The ground-state spin of Ni₆Cr₂ as a triple cubane

Sites 1, 2, 3, 6, 7, 8 are Ni²⁺ (s = 1); sites 4, 5 are Cr³⁺ (s = 3/2). H = Σ J Sᵢ·Sⱼ over 16 bonds (model values, cm⁻¹):
J = 20 on 1–2, 1–3, 2–3, 3–6, 6–7, 6–8, 7–8
J = 10 on 4–5
J = −4 on 1–4, 2–4, 3–4, 3–5, 4–6, 5–6, 5–7, 5–8
Without diagonalizing, which total spin from 0 to 9 has the least energy E(S)? M is the total Sᶻ.

Bounds are rounded outwards (lower ones down, upper ones up). Differences and the percentage come from the printed bounds.

Lieb–Mattis fails on the loop 1–2–3–1, with its 3 antiferromagnetic bonds. A best collinear state turns 3, 5, 7, 8 down and frustrates 1–2, 3–4, 5–6, 7–8, for an energy −210.5 + 2×52 = −106.5 and |M| = 0.

S(A) sums the spins on the sites A, and a ⊗ b → c gives the sizes of two spins and of their sum. In a coupled state Sᵢ acts as gᵢS(A) (projection theorem), with g = 1 at first. Joining A to B adds the energy K times the product S(A)·S(B), where K = Σ J gᵢgⱼ over the bonds between them:
  S₁ with S₂, 1 ⊗ 1 → 1: product (2 − 2 − 2)/2 = −1, K = 20, energy −20; g scales by 1/2 and 1/2.
  S₄ with S₅, 3/2 ⊗ 3/2 → 0: product (0 − 3.75 − 3.75)/2 = −3.75, K = 10, energy −37.5.
  S(1,2) with S₆, 1 ⊗ 1 → 2: product (6 − 2 − 2)/2 = 1, K = 0, energy 0; g scales by 1/2 and 1/2.
  S₇ with S₈, 1 ⊗ 1 → 1: product (2 − 2 − 2)/2 = −1, K = 20, energy −20; g scales by 1/2 and 1/2.
  S(1,2,6) with S₃, 2 ⊗ 1 → 1: product (2 − 6 − 2)/2 = −3, K = 2×20×(1/4) + 20×(1/2) = 20, energy −60; g scales by (6 − 3)/2 = 3/2 and −1/2.
  S(1,2,3,6) with S(7,8), 1 ⊗ 1 → 0: product (0 − 2 − 2)/2 = −2, K = 2×20×(1/2)×(3/4) = 15, energy −30.
So min E ≤ −2×20 − 37.5 − 60 − 30 = −167.5, with S = 0. A matrix-product state certifies E(0) ≤ −174.84. Any sector with a lower bound above that is out.

Split H − 30M into solvable pieces, whose minima add up to a lower bound. M′ is a piece's own M:
  −4 S₁·S₄ is least at 1 ⊗ 3/2 → 5/2: 4×(−1.5) = −6; likewise S₂·S₄, S₅·S₇ and S₅·S₈
  −4 S₃·S₄ is least at 1 ⊗ 3/2 → 5/2: 4×(−1.5) = −6; likewise S₅·S₆
  −4 S₃·S₅ is least at 1 ⊗ 3/2 → 5/2: 4×(−1.5) = −6; likewise S₄·S₆
  20 S₃·S₆ is least at 1 ⊗ 1 → 0: 20×(−2) = −40
  10 S₄·S₅ − 30M′ is least at 3/2 ⊗ 3/2 → 2: 10×(−0.75) − 30×2 = −67.5
  10 S(1,2,3)² − 30M′ is least at spin 1: 10×2 − 30×1 = −10; likewise S(6,7,8)²
The pieces' fields total 30 on every site. Subtract the squares' s(s+1) terms, 120. The sum is −4×6 − 2×6 − 2×6 − 40 − 67.5 − 2×10 − 120 = −295.5, so at M = S, E(S) ≥ −295.5 + 30S. That reaches −174.84 at S ≈ 4.02, and excludes S ≥ 5.

A moment bound minimizes ⟨H⟩ requiring only ⟨O†O⟩ ≥ 0 for spin polynomials O of a given degree (at degree 3, scalars and vectors on connected sites), and that S² acts as S(S+1) in the moments used. Optimality adds two facts about a sector's lowest state: ⟨[H, Sᵢ·Sⱼ×Sₖ]⟩ = 0, and ⟨[O, [H, O]]⟩ ≥ 0 for O = Σ c Sᵢ·Sⱼ. Certified bounds on E(S) (costs are for S = 0), with a dash where one wasn't run:
S | multiplets | degree 1 (10 moments, <0.1 s) ≥ | degree 2 (109, <0.1 s) ≥ | + optimality (109, 0.2 s) ≥ | + degree 3 (548, 3 s) ≥ | trial ≤
0 | 120 | −222.41 | −176.22 | −175.96 | −174.86 | −174.84
1 | 316 | −218.02 | −171.04 | −170.66 | −168.75 | −168.15
2 | 405 | −209.21 | −160.64 | – | – | –
3 | 379 | −195.96 | −144.99 | – | – | –
4 | 280 | −178.22 | −124.28 | – | – | –
The spins not listed are already excluded.

Degree 1 removes none; degree 2 removes S = 1 to 4. E(0) is enclosed to 0.02 cm⁻¹ (0.011% of 174.84). So the ground state has S = 0, as the collinear state suggests. The lowest level of another spin lies between −168.75 + 174.84 = 6.09 and −168.15 + 174.86 = 6.71 cm⁻¹ higher.

Uncertified, symmetrized ⟨Sᵢ·Sⱼ⟩ at S = 0 in the last relaxation (trial state in brackets), for one bond of each symmetry class: −1.00 (−1.00) on 1–2, −0.84 (−0.84) on 1–3, 0.46 (0.46) on 1–4, −0.78 (−0.78) on 3–4, 0.78 (0.78) on 3–5, −1.21 (−1.21) on 3–6, −3.61 (−3.61) on 4–5.